Three proposed lower bounds for 3 spin-polarized electrons in a 2D trap

In the 2D continuum and in oscillator units, 3 spin-polarized electrons have H = Σ (pᵢ² + rᵢ²)/2 + Σ 6/rᵢⱼ, with three pairs. E is the lowest energy.
Test these claims.
(a) The ground state without repulsion, at 5, has a mean rᵢⱼ² of 4. By Jensen's inequality E ≥ 5 + 18/√4.
(b) Keep 0.3 of the trap with the kinetic energy, which scales the energy without repulsion, 5, and 0.7 with the repulsion, for a classical minimum: E ≥ 5·√0.3 + 0.7^(1/3)·27/18^(1/3).
(c) The oscillator shells give at least 5, and by convexity the classical potential energy is at least 27/18^(1/3), so E ≥ 5 + 27/18^(1/3).

Final and intermediate bounds are rounded outwards (lower ones down, upper ones up), with their coefficients rounded in the safe direction. Gaps come from the printed bounds.

1. A determinant. Fill the unit oscillator's orbitals, labelled by right and left circular quanta: (0,0) (1,0) (0,1) for all spins parallel. The pair distribution follows from the form factors ⟨a|e^(ik·r)|b⟩, quoted without e^(−x/2), where x = k²/2. Each mode contributes the Laguerre polynomial Lₙ(y) on the diagonal, and the squared modulus (m!/n!)y^(n−m)[Lₘ^(n−m)(y)]² between m < n quanta, with y = x/2. The squared form factors between different orbitals are x/2 for (0,0)(1,0), (0,0)(0,1); x²/4 for (1,0)(0,1).
The diagonal form factors sum to 3 − x, whose square is 9 − 6x + x².
Exchange removes the sum of all squared moduli, 3 + x².
Halving the rest, Σ⟨e^(ik·rᵢⱼ)⟩ = (3 − 3x)e^(−x). By Fourier transformation, xʲe^(−x) adds to ⟨rˢ⟩ the Gaussian's value times (−s/2)(1 − s/2)…(j − 1 − s/2).
In Σ⟨1/rᵢⱼ⟩ the powers of x count as 1, 1/2 times √(π/2), which gives (3 − 3/2)·√(π/2) ≤ 1.8800.
No particle can lose a quantum, so the centre of mass is in its ground state, and the relative motion has the oscillator energy 2 + 2 = 4, half of it kinetic.

2. The upper bound. Stretching only the relative coordinates by t gives ⟨H⟩ ≤ 1 + 2/t² + 2t² + 11.28/t. At t = 1.52, E ≤ 13.908.

3. A bound that holds. 1/r is convex in r², so 1/r ≥ 3/(2d) − r²/(2d³) for any d > 0, which leaves a solvable oscillator. The sum of rᵢⱼ² is the particle number times the sum of squared distances from the centre of mass, so only the relative modes soften, to a frequency Ω. Here Ω² = 1 − 18/d³ and the constant is 27/d. Filling shells, the relative modes give at least 4Ω. At and near the optimized d:
d = 2.87: Ω = √(1 − 18/2.87³) ≥ 0.4884 and E ≥ 1 + 4·0.4884 + 27/2.87 ≥ 12.361
d = 3.6: Ω = √(1 − 18/3.6³) ≥ 0.7837 and E ≥ 1 + 4·0.7837 + 27/3.6 ≥ 11.634

4. The claims.
(a) comes to 14, and is false: the trial state lies at least 0.092 below it. Jensen's inequality needs the mean rᵢⱼ² of the interacting state, which is free to expand.
(b) comes to 11.886 (rounded down), and is sound. The trap is at least Σ rᵢⱼ²/6, and each of the 3 terms 0.7r²/6 + 6/r is bounded by its own minimum.
(c) comes to 15.302 (rounded down), and is false: the trial state lies at least 1.394 below it. Both numbers use the whole trap.

Result: 12.361 ≤ E ≤ 13.908. Relative to the trial energy's rise above the free level, 13.908 − 5 = 8.908, the gaps are 17.4% (tangent) and 22.7% (claim (b)).